Dicke model of 4 + 10 + 5 qubits

Qubits with Pauli matrices X, Y, Z form groups of N = 4, 10 and 5, and Σₛ sums over group s. They couple to an untruncated mode through q = a + a† and yₛ = ΣₛXᵢ/√Nₛ. In units of a's quantum,
H = a†a + 0.125Σ₁Zᵢ + 0.5Σ₂Zᵢ + Σ₃Zᵢ + 0.2qy₁ + 0.4qy₂ + 0.6qy₃.
Enclose the ground energy E over all spin sectors, and ⟨q²⟩.

Bounds are rounded outwards (lower ones down, upper ones up), and product states' energies are rounded up. Gaps come from the printed numbers.

With |A|² = A†A, a†a = |a − a†|²/4 + q²/4 − 1/2, so the commuting coordinates x = (q, y₁, y₂, y₃) have the potential xᵀKx/4, with K = [1, 0.4, 0.8, 1.2; 0.4, 0, 0, 0; 0.8, 0, 0, 0; 1.2, 0, 0, 0]. The qubits' splittings are Δ = 0.25, 1, 2. If each group were an oscillator (Holstein–Primakoff), the squared frequencies would be the eigenvalues of diag(1, 0.25, 1, 2)(K + diag(0, 0.25, 1, 2)), so z⁴ − 6.0625z³ + 5.815z² + 1.2975z − 0.25 = 0 and z ≈ −0.285, 0.128, 1.42, 4.80. A negative root means that ⟨X⟩ = 0 is unstable at large N, so there is no estimate. A product state with ⟨X⟩ = 0.969, 0.776, 0.794, and each mode in its best Gaussian state, gives E ≤ −12.2432. Ritz's method on 2730 permutation-symmetric states about it gives E ≤ −12.3103, a gain of C ≈ 0.0671.

From below, subtract |A|²/4 for one operator A on each mode and each qubit, as if the ground state were a Gaussian in x.
For a: A = (a − a†) + 0.84q + 0.75y₁ + 0.61y₂ + 0.61y₃. Its commutator leaves (0.84 − 1)/2 = −0.08.
For a qubit of group 1: A = −icY + 1(X − y₁/√4) + (0.07q + 0.37y₁ − 0.08y₂ − 0.04y₃)/√4. Its own X has the weight 1 + (0.37 − 1)/4 = 0.8425, so c = 0.25/0.8425 ≈ 0.29674 makes the commutator supply 0.125Z. In the sum over the group, Σ(X − y/√N)² = N − y² and its cross terms cancel, so the group costs 4(c² + 1²)/4 ≤ 1.0881.
For a qubit of group 2: A = −icY + 1.27(X − y₂/√10) + (0.32q − 0.44y₁ + 1.08y₂ − 0.11y₃)/√10. Its own X has the weight 1.27 + (1.08 − 1.27)/10 = 1.251, so c = 1/1.251 ≈ 0.79936, and the cost is 10(c² + 1.27²)/4 ≤ 5.6297.
For a qubit of group 3: A = −icY + 1.82(X − y₃/√5) + (0.42q − 0.29y₁ − 0.15y₂ + 1.7y₃)/√5. Its own X has the weight 1.82 + (1.7 − 1.82)/5 = 1.796, so c = 2/1.796 ≈ 1.113586, and the cost is 5(c² + 1.82²)/4 ≤ 5.6906.
Let W's rows be the linear forms in x that end each A. What is left of K is
K + diag(0, 1², 1.27², 1.82²) − WᵀW = [0.0107, 0.0067, 0.0106, 0.0116; 0.0067, 0.0229, 0.0038, 0.0019; 0.0106, 0.0038, 0.0455, −0.0015; 0.0116, 0.0019, −0.0015, 0.0366].
That is positive semidefinite, with the nonzero pivots 0.011, 0.019, 0.035, 0.017, so E ≥ −0.08 − 1.0881 − 5.6297 − 5.6906 = −12.4884.

With more digits, and with parts of W left out:
restriction | lower bound | gap/C | time
no x in the mode's A (adiabatic) | −12.744 | 6.5 | 20 ms
W diagonal | −13.845 | 23 | 20 ms
no q in the qubits' A | −12.574 | 3.9 | 20 ms
no y in the mode's A | −12.733 | 6.3 | 20 ms
no restriction | −12.4314 | 1.8 | 20 ms

Re-optimized squares give H + 0.05q² ≥ −11.5153 and H − 0.05q² ≥ −14.0882. Subtracting E ≤ −12.3103 and dividing shows 15.9 ≤ ⟨q²⟩ ≤ 35.558 in the ground state, where a's vacuum has 1.

With one thing changed, and C taken afresh in each row:
change | product state's ⟨X⟩ | its energy | oscillator estimate | E | gap/C
mode–qubit couplings × 0.25 | 0, 0, 0 | −10.5000000 | −10.5150253 | [−10.5150059, −10.5149975] | 5.6e-4
× 0.5 | 0, 0, 0 | −10.50000 | −10.56869 | [−10.56810, −10.56784] | 0.0038
× 0.75 | 0.672, 0.276, 0.291 | −10.531 | unstable | [−10.746, −10.728] | 0.091
× 1.5 | 0.995, 0.957, 0.962 | −21.777 | unstable | [−21.892, −21.792] | 6.7
× 2 | 0.999, 0.986, 0.988 | −36.9676 | unstable | [−37.0412, −36.9731] | 12
each N × 4 | 0.969, 0.776, 0.794 | −48.973 | unstable | [−49.155, −49.037] | 1.8
each N × 20 | 0.969, 0.776, 0.794 | −244.865 | unstable | [−245.046, −244.928] | 1.9